Classical spins with off-diagonal and single-ion terms on the honeycomb lattice, with J₁, Γ₁ and A

The infinite honeycomb lattice consists of the integer points (x, y) with x − y not divisible by 3, with metric R² = x² + xy + y². Each site has a classical unit vector S in three dimensions, and each pair of class 1 has the energy J₁ S·S′ − Γ₁ n_αn_β(S_αS′_β + S_βS′_α). For the separation (x, y) from S to S′, n is the shortest integer vector along (x + y, −x, −y), and α, β are the axes on which n is not zero. Each site adds A(S_x + S_y + S_z)².

class | R² | example | pairs per site
1 | 1 | (1,0) to (0,1) | 3/2

Bound the ground-state energy per site, E₀, for (J₁, Γ₁, A) = (1, −6, −3), (−1, −5, 2), (−5, −2, −3) and (1, 4, 2).

Lower bounds given as decimals are rounded down. Gaps come from the printed bounds.

The Luttinger–Tisza method relaxes |S| = 1 on every site to ⟨|S|²⟩ = 1 on average. The energy is then a quadratic form in Fourier modes, so E₀ ≥ min λ(k), where λ is the lowest eigenvalue of Λ = ½ Σ M e^(ik·r), summed over the separations r from one sublattice to another, with M the matrix of a bond S·MS′ (and twice the single-ion matrix at r = 0). Here k·r = ux + vy, and the sublattices are those of (0,1) and (1,0). The nonzero upper entries are
Λ(1x,1x) = Λ(1x,1y) = Λ(1x,1z) = Λ(1y,1y) = Λ(1y,1z) = Λ(1z,1z) = Λ(2x,2x) = Λ(2x,2y) = Λ(2x,2z) = Λ(2y,2y) = Λ(2y,2z) = Λ(2z,2z) = A
Λ(1x,2x) = Λ(1y,2y) = Λ(1z,2z) = (1/2)J₁(e^(i(u−v)) + e^(iv) + e^(−iu))
Λ(1x,2y) = Λ(1y,2x) = (1/2)Γ₁ e^(−iu)
Λ(1x,2z) = Λ(1z,2x) = (1/2)Γ₁ e^(iv)
Λ(1y,2z) = Λ(1z,2y) = (1/2)Γ₁ e^(i(u−v))

Symmetric points of the zone, with some exact eigenvalues, are:
k₁ = (0°, 0°): (Γ₁ − 3J₁)/2 (×2), (3J₁ − Γ₁)/2 (×2), (6A − 3J₁ − 2Γ₁)/2, (3J₁ + 2Γ₁ + 6A)/2
k₂ = (120°, 0°): −Γ₁, Γ₁, and four more
k₃ = (120°, 60°): (−J₁ − Γ₁)/2, (J₁ + Γ₁)/2, and four more

For (1, −6, −3), the largest singular value of M is 7 in class 1, and the single-ion term is at least −9, so term by term E₀ ≥ −(3/2)·7 − 9 = −39/2.
In floating point, λ = −27/2, −9.9083, −10.9853 at the symmetric points. The least found is −27/2, at k₁. A grid of N steps along each reciprocal period misses at most B(2π/N)²/8, where B sums bounds on Λ's second derivatives in those phases. With B = 4, the grids N = 8, 64, 8192 (refined only where needed, in interval arithmetic) each have the least λ = −27/2, and so prove E₀ ≥ −13.81, −13.5049, −13.5001, in 0.4 s.
Parallel spins along (1,1,1) have energies per site, coupling by coupling, of (3/2, −6, −9) and E = −27/2. So −13.5001 ≤ E₀ ≤ −27/2. Relative to the size of the upper bound, the gaps were 44% (terms) and 0.00074% (Luttinger–Tisza, all from the grid and rounding).

For (−1, −5, 2), the largest singular value of M is 6 in class 1, and the single-ion term is at least 0, so term by term E₀ ≥ −(3/2)·6 = −9.
Here λ = −1, −5, −4.1189 at the symmetric points. The least found is −5, at k₂. With B = 31/9, the grids N = 8, 64, 8192 have the least λ = −4.9137, −4.9986, −5, and so prove E₀ ≥ −5.18, −5.0028, −5.0001.
Coplanar spins with periods (3,0), (0,3), pointing along [0,1,−1] at (1,0); [0,−1,1] at (0,1); [1,0,−1] at (2,0); [1,−1,0] at (0,2); [−1,0,1] at (2,1); [−1,1,0] at (1,2), have energies (0, −5, 0) and E = −5. So −5.0001 ≤ E₀ ≤ −5. The gaps were 80% (terms) and 0.0020% (Luttinger–Tisza, all from the grid and rounding).

For (−5, −2, −3), the largest singular value of M is 7 in class 1, and the single-ion term is at least −9, so term by term E₀ ≥ −(3/2)·7 − 9 = −39/2.
Here λ = −37/2, −9.1098, −12.2446 at the symmetric points. The least found is −37/2, at k₁. With B = 40/9, the grids N = 8, 64, 8192 each have the least λ = −37/2, and so prove E₀ ≥ −18.85, −18.5054, −18.5001.
Parallel spins along (1,1,1) have energies (−15/2, −2, −9) and E = −37/2. So −18.5001 ≤ E₀ ≤ −37/2. The gaps were 5.4% (terms) and 0.00054% (Luttinger–Tisza, all from the grid and rounding).

For (1, 4, 2), the largest singular value of M is 5 in class 1, and the single-ion term is at least 0, so term by term E₀ ≥ −(3/2)·5 = −15/2.
Here λ = −1/2, −4, −3.1569 at the symmetric points. The least found is −4, at k₂. With B = 26/9, the grids N = 8, 64, 8192 have the least λ = −3.9244, −3.9988, −4, and so prove E₀ ≥ −4.15, −4.0023, −4.0001.
Coplanar spins with periods (3,0), (0,3), pointing along [−1,1,0] at (1,0), (2,0); [1,0,−1] at (0,1), (0,2); [0,−1,1] at (2,1), (1,2), have energies (0, −4, 0) and E = −4. So −4.0001 ≤ E₀ ≤ −4. The gaps were 88% (terms) and 0.0025% (Luttinger–Tisza, all from the grid and rounding).